Bounds from closed walks for the Hubbard model on a chain with hexagons and five sites per cell at n = 1

Spin-½ electrons move on an infinite one-dimensional lattice with sites A, B, C, D and E in each cell. Each cell's bonds, with the far end's cell offset in brackets, are of two types:
  α: A–B, C–D(1)
  β: B–E, C–E, D–E, A–E(1)
Coordination numbers are 2 for A, B, C and D, and 4 for E.

  H = −Σ_bonds t T_ij + Σ_sites U d_i,

with T_ij = Σ_σ (c†_iσ c_jσ + h.c.), n_i = n_i↑ + n_i↓ and d_i = n_i↑ n_i↓. Here t = 1 and U = 8. There is n = 1 electron per site, and e is the ground-state energy per site. What do closed walks prove about e and ⟨d⟩?

Bounds are rounded outwards (lower ones down, upper ones up). Gaps come from the printed bounds, as does the percentage after “at least”, which is rounded down.

The Langer–Mattis bound. The lattice is bipartite, so averaging over particle–hole conjugation makes every ⟨n_iσ⟩ = ½. Then b_iσ = (2n_i,−σ − 1)c_iσ has {b, b†} = 1 and ⟨{c, b†}⟩ = 0, so c and b obey Pauli's principle as two orbitals would. Since d = (c†b + b†c)/4 + n_σ/2, H is quadratic in them apart from U/4 per site, and a level ε of the hopping matrix gives the block [[ε, 1], [1, 0]] for each spin. Filling the negative levels gives
  e ≥ 2 − avg √(ε² + 4),
where avg is the mean over that matrix's spectrum. The Fermi sea in a staggered magnetic field ±Δ has ⟨d_i⟩ = ¼ − m_i², m_i being its staggered shift of ⟨n_i↑⟩. With |U|m² ≥ 2Δm − Δ²/|U|,
  e ≤ 2 + Δ²/8 − avg √(ε² + Δ²).

At wave number k the levels solve ε⁵ − 6ε³ + (4 cos k)ε² + 5ε − 4 cos k = 0. Let w count the walks of j steps to each site. Then Σw², averaged over the start, is M_2j = avg ε^2j.
  From A (and likewise B, C and D), by j:
    1: 1 on B, E(1). Σw² = 2.
    2: 2 on A; 1 on E, B(1), C(1), D(1). Σw² = 8.
    3: 5 on E(1); 3 on B; 2 on C; 1 on A(−1), D, A(1), D(2). Σw² = 42.
    4: 8 on A; 7 on E, D(1); 6 on B(1), C(1); 2 on E(2); 1 on B(−1), C(−1). Σw² = 240.
    5: 27 on E(1); 15 on B; 14 on C; 8 on A(−1), D, A(1), D(2); 2 on E(−1), B(2), C(2). Σw² = 1418.
    6: 45 on E; 42 on A; 41 on D(1); 35 on B(1), C(1); 20 on E(2); 10 on B(−1), C(−1); 2 on A(−2), D(−1), A(2), D(3). Σw² = 8536.
  From E, by j:
    1: 1 on A(−1), B, C, D. Σw² = 4.
    2: 4 on E; 1 on B(−1), C(−1), A, D(1). Σw² = 20.
    3: 5 on A(−1), B, C, D; 2 on E(−1), E(1). Σw² = 108.
    4: 20 on E; 7 on B(−1), C(−1), A, D(1); 2 on A(−2), D(−1), B(1), C(1). Σw² = 612.
    5: 27 on A(−1), B, C, D; 18 on E(−1), E(1); 2 on B(−2), C(−2), A(1), D(2). Σw² = 3580.
    6: 108 on E; 45 on B(−1), C(−1), A, D(1); 20 on A(−2), D(−1), B(1), C(1); 4 on E(−2), E(2). Σw² = 21396.
So M_2 = (4 × 2 + 4)/5 = 2.4, M_4 = (4 × 8 + 20)/5 = 10.4, M_6 = (4 × 42 + 108)/5 = 55.2, M_8 = (4 × 240 + 612)/5 = 314.4, M_10 = 1850.4 and M_12 = 11108.

In x = ε², the square root has negative even derivatives and positive odd ones. So Gauss's quadrature overestimates its mean, and Radau's, with an extra node at x = 0, underestimates it.
  One Gauss node, at M_2: e ≥ 2 − √(2.4 + 4) ≥ −0.5299.
  One Radau node, at M_4/M_2 = 13/3 with weight M_2²/M_4 = 36/65, and Δ = 3.7: 2 + 1.71125 − (29/65) × 3.7 − (36/65)√(13/3 + 13.69) gives e ≤ −0.2908.
More nodes are zeros of the orthogonal polynomials P_(j+1) = εP_j − a_j P_(j−1), with a_j = 2.4, 29/15, 190/87, 498/551, 3915/1577, 14858/11205. Each sum is of weight × square root, and its bound is certified from unrounded values.
  Gauss, to M_6: 29x² − 189x + 152 = 0 at 0.93974 and 5.57751; 0.68514 × 2.22255 + 0.31486 × 3.09476 ≈ 2.49717, so e ≥ −0.4972.
  Radau, to M_8, Δ = 3.7: 19x² − 141x + 174 = 0 at 1.56341 and 5.85764; 0.19081 × 3.70000 + 0.54491 × 3.90556 + 0.26428 × 4.42127 ≈ 4.00263, so e ≤ −0.2913.
  Gauss, to M_10: 83x³ − 822x² + 2103x − 1080 = 0 at 0.68360, 3.12084 and 6.09918; 0.55356 × 2.16416 + 0.23547 × 2.66849 + 0.21097 × 3.17792 ≈ 2.49679, so e ≥ −0.4968.
  Radau, to M_12, Δ = 3.7: 135x³ − 1516x² + 4749x − 3396 = 0 at 1.01329, 3.98224 and 6.23410; 0.09211 × 3.70000 + 0.54320 × 3.83449 + 0.18826 × 4.20384 + 0.17643 × 4.46364 ≈ 4.00264, so e ≤ −0.2913.
Walks of 16, 24 or 32 steps give −0.4968 ≤ e ≤ −0.2913, in <0.1 s. By Radau's rule the lower formula is at most −0.4967.

Anderson's bound instead spreads one cell of H − μN over equivalent terms of an operator h on the sites A0 B0 C0 E0 D1 E1, numbered from 1, and takes its lowest level over all particle numbers. Sites are named by position, so B1 is site B of cell 1. The best weights, at μ = 4, round to
  h = −2(T_12 + T_35)/2 − 4(T_16 + T_24 + T_34 + T_56)/4 + 32(d_1 + d_2 + d_3 + d_5)/4 + 8(d_4 + d_6)/2 − 16(n_1 + n_2 + n_3 + n_5)/4 − 4(n_4 + n_6)/2.
With 0, 1, 2, … electrons the lowest levels are about 0.00, −5.56, −10.78, −14.84, −18.50, −20.64, −22.452, −20.64, −18.50, −14.84, −10.78, −5.56, 0.00. The proved minimum gives e ≥ [−22.4516 + 4 × 5]/5 ≥ −0.4904.
Below, U varies, and the best bounds' gap is relative to |upper bound|.
U | Langer–Mattis | cluster | upper bound | gap
2 | −0.9949 | −1.1591 | −0.8819 | 13%
4 | −0.7578 | −0.8377 | −0.5408 | 40%
8 | −0.4968 | −0.4904 | −0.2913 | 68%
16 | −0.2825 | −0.2578 | −0.1487 | 73%
32 | −0.1476 | −0.1310 | −0.0748 | 75%
The cluster is better at U = 8, 16 and 32. At large U the two formulas tend to −4.8/|U| and −2.4/|U|.

At U = 8, a matrix-product state of bond dimension 100 improves the upper bound to −0.3700, so at least 38% of the gap between the two 32-step bounds lies on the upper side. Thus −0.4904 ≤ e ≤ −0.3700. The lower bound comes from the cluster, as worked above. Since e is concave in U with slope ⟨d⟩, the chord to U = 16 gives ⟨d⟩ ≥ (−0.2578 + 0.3700)/8 ≥ 0.014, and that to U = 4 gives ⟨d⟩ ≤ (−0.3700 + 0.7578)/4 ≤ 0.097. Uncertified, the lower formula's slope is 0.045, and the best trial state has 0.042.